A two-dimensional donor with Rashba coupling, in an in-plane Zeeman field

In effective atomic units, H = ½p² + 2(σ_xp_y − σ_yp_x) − ½σ_x − 1/r, with Pauli matrices σ. Enclose E, the second level with even parity under x → −x combined with σ_x, in the 2D continuum.

Bounds are rounded outwards (lower ones down, upper ones up). Gaps and percentages come from the printed numbers.

Without the attraction, H₀ has the lowest band ½p² − √((2p_y − 0.5)² + (2p_x)²). At its minimum the spin lies along the field, and the energy is E₀ = −2²/2 − 0.5 = −2.5. Below, a label (m, spin) stands for its normalized projection on the mirror sector, so that m = 0 with ↑ has the spinor (|↑⟩ + |↓⟩)/√2.

Giving 0.125p² to the attraction puts its second level in this sector, n = 3/2, at −(2/9)/0.25. Then the band of H₀ − 0.125p² starts at −2²/1.5 − 0.5 = −19/6. Together, E ≥ −4.0556.

To prove E ≥ ε, show that H − ε has at most one negative eigenvalue. For a share t of the kinetic energy, write H − ε = [t(p² + λ²)/2 − 1/r] + W. The bracket is diagonal in the Sturmians, which are Coulomb functions with the common exponent λ and ⟨1/r⟩ = 1. Its entries are tλn − 1, with n = radial nodes + |m| + ½, so only the first few are negative. If W ≥ 0, then W ≥ WP(PWP)⁻¹PW for any projector P (Aronszajn), and with P on a few Sturmians that leaves a finite matrix.

Now P takes all Sturmians with n ≤ N. The upper bound is Rayleigh–Ritz's in the same shells, with its own λ, and both are checked in interval arithmetic.
N | functions | λ | t | lower | upper | gap/binding | seconds, given λ
3/2 | 4 | 2.5 | 0.21 | −3.69 | −0.7 | 4.9 | 0.009
5/2 | 9 | 2.5 | 0.162 | −3.40 | −2.72 | 1.1 | 0.01
9/2 | 25 | 2.5 | 0.124 | −3.173 | −3.047 | 0.21 | 0.01
13/2 | 49 | 2.5 | 0.114 | −3.118 | −3.095 | 0.038 | 0.02
19/2 | 100 | 2.5 | 0.112 | −3.10644 | −3.10502 | 0.0023 | 0.04
27/2 | 196 | 2.5 | 0.11 | −3.105756 | −3.105718 | 6.3e-5 | 0.04
39/2 | 400 | 2.5 | 0.11 | −3.10573681 | −3.10573669 | 2.0e-7 | 0.2
The binding energy obeys 0.60573669 ≤ E₀ − E ≤ 0.60573681, and relative gaps use its lower end. The earlier lower bound falls short of the best upper one by 157% (shared kinetic energy).

Keeping only the lowest angular momenta, at N = 27/2 and the same λ, with t searched afresh:
max abs(m) | its weight in ψ at N = 39/2 (uncertified) | lower | upper
0 | 0.0132 | −4.09 | −0.7
1 | 0.3555 | −3.57 | −2.70
2 | 0.4685 | −3.27 | −2.98
3 | 0.1384 | −3.140 | −3.087
4 | 0.0217 | −3.1089 | −3.1033

The best Ritz function's moments (uncertified) are ⟨1/r⟩ ≈ 1.06, ⟨r⟩ ≈ 1.26, ⟨σ_xp_y − σ_yp_x⟩ ≈ −2.28 and ⟨σ_x⟩ ≈ 0.597.

Other levels, bounded the same way:
sector | level | lower | upper | level − E ≥ | ≤
odd mirror parity | 1 | −4.73999 | −4.73998 | −1.63426 | −1.63424
even mirror parity | 1 | −5.39650 | −5.39649 | −2.29077 | −2.29075

Varying the Zeeman field:
Zeeman field | E₀ | binding at least | at most
0 | −2 | 0.94037 | 0.94038
0.25 | −2.25 | 0.73504 | 0.73505
0.5 | −2.5 | 0.60573 | 0.60574
1 | −3 | 0.47189 | 0.47190
2 | −4 | 0.37055 | 0.37057